Deep tunnelling of CD₃ in (Z)-pent-3-en-1-yne

The CD₃ group of (Z)-pent-3-en-1-yne (SMILES C#C/C=C\C) turns about its C–C bond. In cm⁻¹, on 2π-periodic functions,

H = −2.78 d²/dφ² + V, V = 387(1 − cos 3φ)/2 + 2(1 − cos 6φ)/2.

V was fitted to MP2/def2-TZVP energies along a relaxed scan, and F = 2.78 comes from the reduced moment of inertia; the rounded numbers define H.

The ground state, of energy E₀, has period 2π/3. The lowest level whose state gains a phase exp(2πi/3) over that angle lies higher by δ. Bound δ without subtracting two energies. All claims are about this model, not about experiment.

Bounds on E₀, δ and the integrals M and R are rounded outwards (lower ones down, upper ones up), but the tabulated q± and ψ± to the nearest. Ratios, percentages and bounds on δ come from the printed numbers.

Put θ = 3φ, let ψ be the ground state, and write M = ∫ψ² dθ and R = ∫ψ⁻² dθ over one period. Write the other state as fψ, with f(θ + 2π) = exp(2πi/3)f(θ). Then δ = min 25.02∫ψ²|f′|²/∫ψ²|f|². Over any period f changes by √3|f|, so by Cauchy–Schwarz 3|f|² ≤ R∫ψ²|f′|², and δ ≥ 75.06/(MR). Since 4·2 < 387, V rises all the way from θ = 0 to π, and ψ falls. Now try f = 1 + (exp(2πi/3) − 1)t, with t(θ) = R⁻¹∫₀^θ ψ⁻². It has |f|² = 1 − 3t(1 − t), and ψ²t ≤ θ/R up to π, so ∫ψ²|f|² ≥ M − 3π²/R and δ ≤ 75.06/(MR − 3π²).

A rough E₀ is enough. With c = cos θ, exp(1.86c) has local energy 108.9408 − 146.9628c + 84.55919c² ≥ 45, which is Barta's lower bound. The state cos^8(θ/2) has ⟨c⟩ = 8/9 and energy 25.02·8²/60 + 387/18 + 2·17/(9·10) ≈ 26.69 + 21.50 + 0.38. So 45 ≤ E₀ ≤ 48.6.

Start at the barrier top with ψ = 1, ψ′ = 0, and follow ψ″ = qψ, q = (V − E₀)/25.02, into the well. By Sturm's comparison a larger q makes ψ larger. On 6 steps of 30°, use q₊ = (max V − 45)/25.02 or q₋ = (min V − 48.6)/25.02, with values of ψ± at each step's end:

θ | V | q₋ | q₊ | ψ₋ | ψ₊
180° to 150° | 387.0 to 361.6 | 12.51 | 13.67 | 3.26 | 3.54
150° to 120° | 361.6 to 291.8 | 9.718 | 12.65 | 17.3 | 22.7
120° to 90° | 291.8 to 195.5 | 5.871 | 9.862 | 69.9 | 125
90° to 60° | 195.5 to 98.3 | 1.984 | 6.015 | 189 | 512
60° to 30° | 98.3 to 26.4 | −0.8863 | 2.128 | 318 | 1410
30° to 0° | 26.4 to 0.0 | −1.942 | −0.7424 | held | 2430

The first entries are cosh(3.537π/6) and cosh(3.697π/6). ψ₋ is held constant from the step on which it would turn down, since the true ψ keeps rising. Integrating exactly, M ≤ 2∫ψ₊² ≤ 5130000 and R ≤ 2∫ψ₋⁻² ≤ 0.568, which already proves δ ≥ 2.57×10⁻⁵ cm⁻¹. The table refines the steps, and its starred rows use 47.998 ≤ E₀ ≤ 47.999, from 11 plane waves and a Schur complement.

steps | M | R | δ | upper/lower | time
6 | [196000, 5130000] | [0.541, 0.568] | [2.57×10⁻⁵, 0.000709] | 28 | 1 ms
20 | [667000, 1950000] | [0.5426, 0.5494] | [7.00×10⁻⁵, 0.000208] | 3.0 | 2 ms
100 | [973000, 1370000] | [0.5435, 0.5472] | [0.000100, 0.000142] | 1.42 | 6 ms
500 | [1040000, 1270000] | [0.5437, 0.5469] | [0.000108, 0.000133] | 1.23 | 40 ms
2500 | [1060000, 1250000] | [0.5437, 0.5468] | [0.000109, 0.000131] | 1.20 | 200 ms
2500* | [1091300, 1099500] | [0.546248, 0.546277] | [0.00012496, 0.00012593] | 1.0078 | 200 ms
20000* | [1094800, 1096000] | [0.5462607, 0.5462650] | [0.00012537, 0.00012552] | 1.0012 | 1.4 s

At 2500 steps the rough E₀ accounts for 96% of ln(upper/lower). In the end E₀ is known to 0.001 cm⁻¹ and δ to 1.5×10⁻⁷, or 0.12% of itself; subtraction would need both levels to 9 digits (uncertified, it gives 0.00012544). Half a tunnelling period of the CD₃ group in (Z)-pent-3-en-1-yne is about 1.3×10⁻⁷ s. Mathieu's deep-well formula 150.12·√(2/π)·s^(3/4)·exp(−4√s), with s = 387/25.02 ≈ 15.4676 and the term 2(1 − cos 6φ)/2 ignored, gives 0.000138, or 1.10 times the lower bound.

Gaps and ratios use the printed bounds unless stated. Intermediate decimals and uncertified values are each rounded from full precision. The final bounds are the row with 20000 steps, and the worked staircase is the first row.